Free energy of the Ising model with couplings of both signs on the square lattice with two types of bond

The infinite square lattice has sites A and B in each cell (x,y). With a bare letter meaning cell 0, the bonds of type 1 are the translates of A–B, A–B(−1,0) and A–B(0,−1); those of type 2 are the translates of A–B(−1,−1). Each site has a spin + or −, and δᵢⱼ is 1 for equal spins and 0 otherwise. The Boltzmann weight has a factor (3/2)^δᵢⱼ for each bond of type 1 and (1/8)^δᵢⱼ for each bond of type 2. Up to a shift of the energy's zero, that is H = −ΣJσᵢσⱼ with βJ₁ = 0.203 and βJ₂ = −1.040. Z sums these weights on a box of N sites with free boundaries. Bound p = lim (ln Z)/N, which is −βf per site.

Bounds are rounded outwards (lower ones down, upper ones up). Gaps and percentages come from the printed numbers.

Label sublattices by x + y mod 3, and give the states +, − independent probabilities (7/9, 2/9) on A₀; (5/6, 1/6) on A₁; (1/13, 12/13) on A₂; (12/13, 1/13) on B₀; (1/6, 5/6) on B₁; (2/9, 7/9) on B₂. By Gibbs–Bogoliubov, p is at least any state's entropy plus its mean log weight, here 0.41715 + 0.92790 ln(3/2) + 0.12861 ln(1/8), so p ≥ 0.5259.

Order the sites by y, then x, then letter, and write the weight as a product of one factor W per site, which depends on that site and on a few earlier ones, its shield. Summing over the last site turns its W into a number R(shield), and so on backwards, so each site multiplies Z by between min R and max R. Moving a positive factor from some sites in one W to their translates in another leaves p unchanged, and can make R more even. Each site is numbered 0, and its shield 1, 2, … is the first k of its list, but always includes those before the semicolon, with which it interacts.
A: B(−1,0), B(0,−1), B(−1,−1); B(1,−1), B(2,−1), B(−2,0), B(3,−1), B(−3,0), B(4,−1), B(−4,0), B(5,−1)
B: A; B(−1,0), B(0,−1), B(1,−1), B(2,−1), B(−2,0), B(3,−1), B(−3,0), B(4,−1), B(−4,0), B(5,−1)
Shield states are listed up to reversing all spins.

With nothing moved, only the sites that interact with site 0 matter.
A: W = (3/2)^(δ₀₁ + δ₀₂) · (1/8)^δ₀₃, so R(+++) = 9/32 + 1 = 41/32, R(++−) = 9/4 + 1/8 = 19/8, R(+−+) = R(+−−) = 3/16 + 3/2 = 27/16.
B: W = (3/2)^δ₀₁, and R = 3/2 + 1 = 5/2 always.
Hence 41/32 × 5/2 ≤ e^(2p) ≤ 19/8 × 5/2, and 0.582 ≤ p ≤ 0.891.

At k = 2, move factors from 2,3 of A to 0,2 of B and 1,2 of B to 0,1 of A.
A: W = (3/2)^(δ₀₁ + δ₀₂) · (1/8)^δ₀₃ · (4/3)^δ₂₃ · (10/11)^δ₀₁, so R(+++) = 15/44 + 4/3 = 221/132, R(++−) = 45/22 + 1/8 = 191/88, R(+−+) = 15/88 + 3/2 = 147/88, R(+−−) = 20/11 + 1/4 = 91/44.
B: W = (3/2)^δ₀₁ · (3/4)^δ₀₂ · (11/10)^δ₁₂, so R(++) = 99/80 + 11/10 = 187/80, R(+−) = 3/2 + 3/4 = 9/4.
Hence 147/88 × 9/4 ≤ e^(2p) ≤ 191/88 × 187/80, and 0.662 ≤ p ≤ 0.813.

At k = 3, move factors from 1,3 of A to 0,3 of B; 2,3 of A to 0,2 of B; 1,2 of B to 0,1 of A and 1,3 of B to 0,2 of A.
A: W = (3/2)^(δ₀₁ + δ₀₂) · (1/8)^δ₀₃ · (17/13)^(δ₁₃ + δ₂₃) · (18/19)^(δ₀₁ + δ₀₂), so R(+++) = 0.432 + 1.710 = 2.142, R(++−) = 2.019 + 0.125 = 2.144, R(+−+) = R(+−−) = 0.2323 + 1.8583 ≈ 2.091.
B: W = (3/2)^δ₀₁ · (13/17)^(δ₀₂ + δ₀₃) · (19/18)^(δ₁₂ + δ₁₃), so R(+++) = 0.9773 + 1.1142 ≈ 2.092, R(++−) = R(+−+) = 1.211 + 0.807 = 2.018, R(+−−) = 1.500 + 0.585 = 2.085.
Hence, rounding outwards, 2.090 × 2.017 ≤ e^(2p) ≤ 2.145 × 2.092, and 0.719 ≤ p ≤ 0.751.

At k = 4, move factors from 1,2 of A to 0,4 of B; 1,3 of A to 0,3 of B; 2,3 of A to 0,2 of B; 1,2 of B to 0,1 of A; 1,3 of B to 0,2 of A and 2,3 of B to 0,4 of B.
A: W = (3/2)^(δ₀₁ + δ₀₂) · (1/8)^δ₀₃ · (40/41)^δ₁₂ · (47/36)^(δ₁₃ + δ₂₃) · (17/18)^(δ₀₁ + δ₀₂), so R(++++) = R(+++−) = 0.417 + 1.663 = 2.080, R(++−+) = R(++−−) = 1.958 + 0.122 = 2.080, and otherwise R = 2.081.
B: W = (3/2)^δ₀₁ · (41/40)^δ₀₄ · (36/47)^(δ₀₂ + δ₀₃) · (18/17)^(δ₁₂ + δ₁₃) · (43/42)^(δ₀₄ − δ₂₃), so R(++++) = 1.011 + 1.095 = 2.106, R(+++−) = 0.964 + 1.149 = 2.113, R(++−+) = R(+−++) = 1.277 + 0.811 = 2.088, R(++−−) = R(+−+−) = 1.217 + 0.851 = 2.068, R(+−−+) = 1.538 + 0.573 = 2.111, R(+−−−) = 1.465 + 0.601 = 2.066.
Hence, rounding outwards, 2.079 × 2.066 ≤ e^(2p) ≤ 2.081 × 2.113, and 0.728 ≤ p ≤ 0.741.

Next, arbitrary moved factors are optimized for each side separately, the lower one by a local search. The upper bound is then the Markov entropy decomposition, which replaces the entropy per site by that of a site given its shield. Gaps are relative to Δ = p − 0.4774, the gain over uniformly random states, which is 0.258 at the midpoint of the best bounds.
k | shield states | p ≥ | p ≤ | gap/Δ | time
1 | 5 | 0.582 | 0.891 | 120% | 0.04 s
2 | 6 | 0.665 | 0.799 | 52% | 0.04 s
3 | 8 | 0.719 | 0.750 | 12% | 0.04 s
4 | 16 | 0.7329 | 0.7370 | 1.6% | 0.06 s
5 | 32 | 0.7329 | 0.7368 | 1.5% | 0.07 s
7 | 128 | 0.73485 | 0.73525 | 0.16% | 0.07 s
9 | 512 | 0.735036 | 0.735064 | 0.011% | 0.2 s
11 | 2,048 | 0.73504963 | 0.73505044 | 0.00031% | 4 s

Adding B(1,−1) for A and B(1,−1) for B at k = 4 divides the gap by 7.6, while adding B(2,−1) for A and B(2,−1) for B at k = 5 removes 4.9% of it. The Bethe approximation, 0.7402, lies 2.0% of Δ above the best upper bound. At k = 9, the upper bound is 0.891 with nothing moved, no better with one-site factors, 0.735204 with pairs, no better with triples and 0.735064 with four-site factors, as with all factors.

The local distribution that attains the k = 11 upper bound has, uncertified, ⟨δᵢⱼ⟩ = 0.577 on type 1 and ⟨δᵢⱼ⟩ = 0.113 on type 2, against 0.619 and 0.257 in the product state. With the weight (1/8)^(δᵢⱼ) changed to w^(δᵢⱼ), the bounds on p are these.
w | product state ≥ | k = 9 ≥ | k = 9 ≤
1/15 | 0.466 | 0.707877 | 0.707919
1/10 | 0.500 | 0.723574 | 0.723607
1/8 | 0.525 | 0.735036 | 0.735064
1/6 | 0.568 | 0.753581 | 0.753601
1/5 | 0.601 | 0.767943 | 0.767957
1/3 | 0.722 | 0.8216319 | 0.8216338